Weighted clusters for the SU(4) Heisenberg model on a six-coordinated trigonal net, J = (0.4, 1)

SU(4) spins, each with four colours, sit on an infinite six-coordinated trigonal net. Its 3D cell has six sites (A1 to A6), and A2(−1,0,0) is A2 shifted by (−1,0,0) cells. Each cell's 18 bonds form two symmetry classes:
class 1, J₁ = 0.4: A1–A2, A1–A2(−1,0,0), A1–A4, A1–A4(0,1,0), A2–A3, A2–A3(0,0,1), A3–A5, A3–A5(0,1,0), A4–A6, A4–A6(0,0,1), A5–A6, A5–A6(1,0,0) (making a connected net)
class 2, J₂ = 1: A1–A3(−1,0,1), A1–A6(0,1,0), A2–A4, A2–A5(0,1,0), A3–A6, A4–A5(−1,0,1) (making chains)
H = Σ J Pᵢⱼ counts each bond once. Pᵢⱼ swaps two sites' colours. Bound the ground-state energy per site, e.

Bounds are rounded outwards (lower ones down, upper ones up), and a tiny safety margin can shift even round values. Unless stated otherwise, gaps and percentages come from the printed numbers.

Let p₁, p₂ be the means of ⟨P⟩ over each class. Then e = 0.8 p₁ + p₂. The contents of Young diagrams with at most four rows show p₂ ≥ −1 on a bond and 4p₁ + 2p₂ ≥ −3 on a six-arm star (A1, A2, A4, A2(−1,0,0), A4(0,1,0), A6(0,1,0), A3(−1,0,1)). Multiplying by 0.6 and 0.2 and summing gives e ≥ −1.2000.

Any state bounds e from above. These repeat a unit along the given cell vectors, perhaps with commuting or disjoint gates on top, so that interval arithmetic can evaluate them on the infinite lattice.
optimized unit | repeated by | e ≤
six unentangled spins | (1,0,0) (0,1,0) (0,0,1) | 10⁻⁶
three 8-site clusters | (1,1,−2) (1,0,1) (0,1,1) | −0.5654
three 8-site clusters joined by six 2-site gates | (1,1,−2) (1,0,1) (0,1,1) | −0.6123

For Anderson's cluster bound, spread one cell's total couplings, 4.8 for p₁ and 6 for p₂, over the matching terms in a cluster, to make an operator W. Averaged over its symmetry copies, ⟨W⟩ = 6e in the ground state, so e ≥ λ/6 for its lowest eigenvalue λ. The weights can be tuned, and other terms added with weights that cancel over equivalent places, since neither changes that average. These are five of 38 clusters tried with tuned weights, each the best trade-off of bound and simplicity in its size range, except IV, picked as a weaker contrast:
I, a class-1 bond with three of its nine neighbours: A1, A2, A4, A6(0,1,0), A5(0,1,0)
II, a class-1 bond with five of its nine neighbours: A1, A2, A4, A6(0,1,0), A5(0,1,0), A4(0,1,0), A3(−1,0,1)
III, a class-1 bond with six of its nine neighbours: A1, A2, A4, A6(0,1,0), A5(0,1,0), A4(0,1,0), A3(−1,0,1), A2(−1,0,0)
IV, a class-2 bond with six of its nine neighbours: A1, A3(−1,0,1), A4(0,1,0), A5(−1,0,1), A4, A5(−1,1,1), A2, A2(−1,0,1)
V, a class-2 bond with eight of its nine neighbours: A1, A3(−1,0,1), A4(0,1,0), A5(−1,0,1), A4, A5(−1,1,1), A6(0,1,0), A6(−1,0,1), A2, A2(−1,0,1)

The table has certified lower bounds on e, with the number of free weights in brackets. The gap is from a row's best bound to the best trial state's energy, relative to 1.0623, that state's depth below the infinite-temperature energy 0.45.
cluster | sites | bonds by class | equal weights | tuned weights | added pair terms | added three-site terms | gap | seconds
I | 5 | 3+3 | −1.3550 | −1.3201 (4) | none free | −1.3201 (6) | 67% | 0.2
II | 7 | 5+4 | −1.2862 | −1.1137 (7) | −1.0722 (11) | −1.0412 (21) | 40% | 0.7
III | 8 | 7+4 | −1.2571 | −1.0726 (9) | −1.0298 (17) | −1.0090 (42) | 37% | 2
IV | 8 | 6+5 | −1.3229 | −1.1811 (4) | none free | −1.1811 (6) | 54% | 0.4
V | 10 | 8+7 | −1.1932 | −1.0068 (6) | −0.9781 (10) | not run | 34% | 5
On V, tuned weights close 32% of the gap from −1.1932 and added pair terms 4.9%. The 7 sites of II beat the 8 of IV by 0.1399.

Number the sites of V from 1 to 10. Each row's terms share its weight evenly.
for | terms | equal weight | mean in a ground state of that W | tuned weight
p₁ | 1–3, 2–4 | 1.2 | −0.551 | 1.77
p₁ | 1–5, 2–6 | 1.2 | −0.546 | 1.79
p₁ | 1–9, 2–10 | 1.2 | −0.711 | 1.11
p₁ | 3–7, 4–8 | 1.2 | −0.861 | 0.13
p₂ | 1–2 | 6/7 | −0.124 | 3.11
p₂ | 1–7, 2–8 | 12/7 | −0.857 | 1.78
p₂ | 3–6, 4–5 | 12/7 | −0.449 | 0.96
p₂ | 5–9, 6–10 | 12/7 | −0.941 | 0.15
Equal weights let p₂ be −0.941 on 5–9 but −0.124 on the equivalent 1–2. Tuning gives these two terms the weights 0.075 and 3.1, and both means become −0.654 in a mixture of the tuned W's lowest states. For the Young diagrams [3,3,2,2], [4,2,2,2], [4,4,1,1], [5,3,1,1], [6,2,1,1], W's lowest levels are −6.0404, −6.0392, −5.9363, −5.9333, −5.9106, and no other sector goes below the least of them. With these rounded weights, interval Cholesky factorization proves W ≥ −6.0404, so e ≥ −1.0068.

That optimum still tells apart operators that the lattice makes equivalent. Added terms equalize the sets (a), (b) and (c) in turn.
set | added terms | mean just before its turn | weight
(a) | P on 1–10, 2–9 | 0.439 | 0.233
(a) | P on 5–7, 6–8 | −0.151 | −0.345
(a) | P on 5–8, 6–7 | 0.393 | 0.112
(b) | P on 1–6, 2–5 | 0.152 | 0.17
(b) | P on 7–9, 8–10 | −0.388 | −0.17
(c) | P on 1–8, 2–7 | 0.073 | −0.217
(c) | P on 3–10, 4–9 | 0.229 | 0.217
The eight earlier weights are now 1.509, 2.006, 1.34, −0.055, 2.734, 2.367, 0.758, 0.141. With this rounding, W ≥ −5.8687, so e ≥ −0.9782, a gain of 0.0286. With unrounded weights, the three steps bring 71%, 18% and 11% of the gain. The table's −0.9781 comes from a separate certificate, with the weights tuned to seven decimals.

The best lower bound is the table's entry for V with added pair terms, whose certificate isn't printed. So −0.9781 ≤ e ≤ −0.6123, which is 0.6123 to 0.9781 below the unentangled state's 0.
uncertified mean | optimum of cluster V | best trial state | difference × coefficient in e
p₁ | −0.4748 | 0.1690 | 0.5150
p₂ | −0.5983 | −0.7476 | −0.1493
The last column adds up to 0.3657, which differs from cluster V's gap of 0.3658 owing to rounding.

Retuning cluster III, without added terms, at other values of J₁ gives these bounds, beside its uncertified means:
J₁ | e ≥ | p₁ | p₂
−0.2 | −1.1441 | 0.38 | −0.99
0 | −1.0001 | 0.19 | −1.00
0.2 | −0.9968 | −0.10 | −0.96
0.6 | −1.1925 | −0.33 | −0.80
0.8 | −1.3332 | −0.38 | −0.73
1.2 | −1.7465 | −0.63 | −0.24
Used as a trial state at another J₁, the original ground state has energy e + (2p₁)(J₁ − 0.4), which can't be below that row's bound. Since e ≤ −0.6123, J₁ = 1.2 gives p₁ ≥ (−1.7465 + 0.6123)/1.6 ≥ −0.709 and J₁ = −0.2 gives p₁ ≤ (−1.1441 + 0.6123)/(−1.2) ≤ 0.444.